Three quarks of masses 3/2, 3 and 15 with a Coulomb strength of 1/4

In the 3D continuum (ħ = 1), with no exchange symmetry imposed, H = p₁²/3 + p₂²/6 + p₃²/30 + Σ (rᵢⱼ − 1/(4rᵢⱼ)). Bound the lowest energy E at zero total momentum.

Final and intermediate bounds are rounded outwards (lower ones down, upper ones up), with their coefficients rounded in the safe direction. Gaps come from the printed numbers.

1. Sharing the kinetic energy. Each of these momenta is conjugate to its pair's separation, and is squared using p₁ + p₂ + p₃ = 0:
k₁₂ = 5p₁/8 − 3p₂/8, k₁₂² = 5p₁²/8 + 3p₂²/8 − 15p₃²/64
k₁₃ = 0.8p₁ − p₃/5, k₁₃² = 0.8p₁² − 0.16p₂² + p₃²/5
k₂₃ = 2p₂/3 − p₃/3, k₂₃² = −2p₁²/9 + 2p₂²/3 + p₃²/3
The kinetic energy is at least 0.278k₁₂² + 0.24k₁₃² + 0.151k₂₃², term by term:
p₁²: (5/8)·0.278 + 0.8·0.24 − (2/9)·0.151 ≤ 1/3
p₂²: (3/8)·0.278 − 0.16·0.24 + (2/3)·0.151 ≤ 1/6
p₃²: −(15/64)·0.278 + 0.2·0.24 + (1/3)·0.151 ≤ 1/30

2. The pairs. H is at least the sum of three pair Hamiltonians, each its ak² plus its potential. If φu > 0 and Q = r(h − ε)(φu)/φ ≥ 0, then h ≥ ε, by Barta's inequality. The polynomial u is the series solution of Q = 0, cut off and rounded down.
As 0.278 ≥ 1/3.60, pair 12 is at least h/3.60, with h = −∇² − 0.9/r + 3.60r.
ε = 4.14, φ = exp(−3.1r): Q = −ru″ − (2 − 6.2r)u′ + (5.3 − 13.75r + 3.6r²)u.
Then u = 1 + 2.65r + 2.787r² + 1.374r³ gives Q ≥ 0.003r + 0.0044r² + 4.0573r³ − 8.8593r⁴ + 4.9464r⁵ ≥ 0, as 8.8593² ≤ 4·4.0573·4.9464.
As 0.24 ≥ 1/4.17, pair 13 is at least h/4.17, with h = −∇² − 1.0425/r + 4.17r.
ε = 4.42, φ = exp(−3.3r): Q = −ru″ − (2 − 6.6r)u′ + (5.5575 − 15.31r + 4.17r²)u.
Then u = 1 + 2.778r + 3.077r² + 1.612r³ gives Q ≥ 0.0015 + 0.001535r + 0.011647r² + 5.3516r³ − 11.849r⁴ + 6.7220r⁵ ≥ 0, as 11.849² ≤ 4·5.3516·6.7220.
As 0.151 ≥ 1/6.63, pair 23 is at least h/6.63, with h = −∇² − 1.6575/r + 6.63r.
ε = 5.19, φ = exp(−4r): Q = −ru″ − (2 − 8r)u′ + (6.3425 − 21.19r + 6.63r²)u.
Then u = 1 + 3.17r + 4.04r² + 2.47r³ gives Q ≥ 0.0025 + 0.03572r + 0.0814r² + 10.35r³ − 25.56r⁴ + 16.37r⁵ ≥ 0, as 25.56² ≤ 4·10.35·16.37.
So E ≥ 4.14/3.60 + 4.42/4.17 + 5.19/6.63 ≥ 2.992.

3. A Gaussian. Take ψ = exp(−(2r₁₂² + 4r₁₃² + 7r₂₃²)/2), and read its coefficients as conductances, with Laplacian
L = [6, −2, −4; −2, 9, −7; −4, −7, 11].
With node 3 grounded, its inverse is [9, 2; 2, 6]/50.
The resistances Rᵢⱼ are 11 (12), 9 (13) and 6 (23), over 50. Each component of rᵢⱼ has the variance Rᵢⱼ/2, so ⟨r⟩ = 2√(R/π) and ⟨1/r⟩ = 2/√(πR), while ⟨pᵢ²⟩ = 3Lᵢᵢ/2. The kinetic energy is (3/4)(6/(3/2) + 9/3 + 11/15) = 5.8, Σ⟨1/r⟩ = 2√(50/π)·(1/√11 + 1/√9 + 1/√6) ≥ 8.3226, and Σ⟨r⟩ = 2(√11 + √9 + √6)/√(50π) ≤ 1.3989.

4. The upper bound. Stretching that state by t gives ⟨H⟩ ≤ 5.8/t² + 1.3989t − 2.0806/t. At t = 1.8, E ≤ 3.153.

Result: 2.992 ≤ E ≤ 3.153. The gap is 9.0% of the trial state's kinetic energy, 5.8/1.8² ≈ 1.79. Exact pair levels, which guided each ε, would give 3.083, and a basis of Gaussians gives 3.108 (both uncertified).

Second case. With no exchange symmetry imposed, H = p₁²/3 + p₂²/6 + p₃²/30 + Σ (rᵢⱼ − 0.4/rᵢⱼ).

1. Sharing the kinetic energy. As in the last case.

2. The pairs.
As 0.278 ≥ 1/3.60, pair 12 is at least h/3.60, with h = −∇² − 1.44/r + 3.60r.
ε = 3.34, φ = exp(−3.3r): Q = −ru″ − (2 − 6.6r)u′ + (5.16 − 14.23r + 3.6r²)u.
Then u = 1 + 2.58r + 2.685r² + 1.348r³ gives Q ≥ 0.0008r + 0.0072r² + 4.7265r³ − 9.5161r⁴ + 4.8528r⁵ ≥ 0, as 9.5161² ≤ 4·4.7265·4.8528.
As 0.24 ≥ 1/4.17, pair 13 is at least h/4.17, with h = −∇² − 1.668/r + 4.17r.
ε = 3.42, φ = exp(−3.5r): Q = −ru″ − (2 − 7r)u′ + (5.332 − 15.67r + 4.17r²)u.
Then u = 1 + 2.666r + 2.867r² + 1.484r³ gives Q ≥ 0.005112r + 0.010624r² + 5.2680r³ − 11.299r⁴ + 6.1882r⁵ ≥ 0, as 11.299² ≤ 4·5.2680·6.1882.
As 0.151 ≥ 1/6.63, pair 23 is at least h/6.63, with h = −∇² − 2.652/r + 6.63r.
ε = 3.09, φ = exp(−3.7r): Q = −ru″ − (2 − 7.4r)u′ + (4.748 − 16.78r + 6.63r²)u.
Then u = 1 + 2.374r + 2.009r² gives Q ≥ 0.005352r + 6.0662r² − 17.972r³ + 13.319r⁴ ≥ 0, as 17.972² ≤ 4·6.0662·13.319.
So E ≥ 3.34/3.60 + 3.42/4.17 + 3.09/6.63 ≥ 2.213.

3. A Gaussian. Take ψ = exp(−(r₁₂² + 2r₁₃² + 4r₂₃²)/2), and read its coefficients as conductances, with Laplacian
L = [3, −1, −2; −1, 5, −4; −2, −4, 6].
With node 3 grounded, its inverse is [5, 1; 1, 3]/14.
The resistances Rᵢⱼ are 6 (12), 5 (13) and 3 (23), over 14. The kinetic energy is (3/4)(3/(3/2) + 5/3 + 6/15) = 3.05, Σ⟨1/r⟩ = 2√(14/π)·(1/√6 + 1/√5 + 1/√3) ≥ 6.0493, and Σ⟨r⟩ = 2(√6 + √5 + √3)/√(14π) ≤ 1.9354.

4. The upper bound. Stretching that state by t gives ⟨H⟩ ≤ 3.05/t² + 1.9354t − 2.4197/t. At t = 1.2, E ≤ 2.425.

Result: 2.213 ≤ E ≤ 2.425. The gap is 10.0% of the trial state's kinetic energy, 3.05/1.2² ≈ 2.12. Exact pair levels would give 2.298, and a basis of Gaussians gives 2.338 (both uncertified).